Quantum bond vibrations in indenyl, C₉H₇

In a Su–Schrieffer–Heeger model without Coulomb terms, 9 π electrons in all, each of spin ½, move on 9 carbon atoms, bonded along 1–2–3–4–5–6–7–8–9–1, 4–8. The one-electron matrix h has −t on each of the 10 bonds, and each t is the coordinate of its own untruncated oscillator, with the potential (t − 1)²/κ and the quantum ω. In units of an unstrained bond's hopping, κ = 0.6 and ω = 0.1. Enclose the ground energy E, counted from the free oscillators' zero-point energy.

Bounds are rounded outwards (lower ones down, upper ones up), and both terms of a bond's energy are rounded so as to lower it. The tables' gaps come from the printed numbers.

At t = 1, det(x + h) = (x⁴ + 2x³ − 2x² − 3x + 1)(x⁵ − 2x⁴ − 4x³ + 7x² + 3x − 4). The occupied Hückel levels are −2.323, −1.545, −1.194, −0.729, −0.295, the last singly, which before rounding give −11.876. A Lewis structure that doubles 1–9, 3–4, 5–6, 7–8, at t = 1.6, gives E ≤ −4·2.6 = −10.4.

At any geometry the electrons' energy is at least −tr|X|, with X = h − μ, and tr|X| ≤ tr(A + XA⁻¹X)/2 for every matrix A > 0. That is quadratic in the t's, so H lies above a set of softened harmonic oscillators. For μ = 0 and a diagonal A, each atom adds −A/2. A bond gains −ct², with c the mean of 1/A on its two atoms, and its ground energy is −c/(1 − κc) + (ω/2)(√(1 − κc) − 1).
A = 2.1, as in McClelland's bound, gives E ≥ −9·1.05 − 10(0.6667 + 0.0078) = −16.195. Better, take A = 2 on the seven atoms with two bonds and 2.4 on the two atoms with three bonds:
five bonds of type 2–2: c = 1/2, 1 − κc = 7/10, energy −0.7143 − 0.0082
four bonds of type 2–3: c = 11/24, 1 − κc = 29/40, energy −0.6322 − 0.0075
one bond of type 3–3: c = 5/12, 1 − κc = 3/4, energy −0.5556 − 0.0067
So E ≥ −(7·2 + 2·2.4)/2 − 5·0.7225 − 4·0.6397 − 1·0.5623 = −16.1336.

From above, relaxing the bonds to t = 1 + κp, with p the bond order, moves the levels to −3.12, −2.14, −1.61, −1.03, −0.37, at an elastic cost of 2.153. From the unrounded levels, that determinant gives E ≤ −14.025, and mixing in states with one phonon and one electron–hole pair gives E ≤ −14.060 (10 ms). The tables give upper minus lower bound relative to the upper bound's gain over Hückel, here 2.184. The choice A = |X|, with μ at the Fermi level, makes the inequality exact at one geometry, but here μ lies on the half-filled level, so |X| is singular. The first two rows are worked above, and the last bound is a separate certificate with a full matrix A.
A | E ≥ | gap
a number | −16.195 | 98%
by number of bonds | −16.1336 | 95%
optimized (20 ms) | −14.348 | 13%

The optimized A leaves frequencies of 0.23, 0.42, 0.51, 0.59, 0.69, 0.75, 0.79, 0.81, 0.82, 0.85 times ω. Against the determinant it loses 0.323, 45% of that in the potential's minimum and 55% in zero-point energy, while the phonon admixture gains 0.035. Uncertified:
bonds | relaxed t | mean t in the lower bound
1–2, 5–6, 6–7 | 1.40 | 1.39
1–9, 2–3 | 1.38 | 1.39
3–4, 8–9 | 1.37 | 1.36
4–5, 7–8 | 1.27 | 1.28
4–8 | 1.31 | 1.30

one change | range of relaxed t | E ≥, optimized A | E ≤ | gap
ω = 0.03 | as above | −14.218 | −14.036 | 8.4%
ω = 0.3 | as above | −14.659 | −14.118 | 24%
ω = 0.5 | as above | −14.924 | −14.166 | 33%
ω = 1 | as above | −15.499 | −14.259 | 52%
κ = 0.1 | 1.05 to 1.07 | −12.329 | −12.241 | 24%
κ = 0.2 | 1.09 to 1.13 | −12.741 | −12.605 | 19%
κ = 0.3 | 1.14 to 1.20 | −13.146 | −12.969 | 16%
κ = 1.2 | 1.52 to 1.81 | −16.766 | −16.236 | 12%
κ = 1.5 | 1.64 to 2.02 | −17.988 | −17.324 | 12%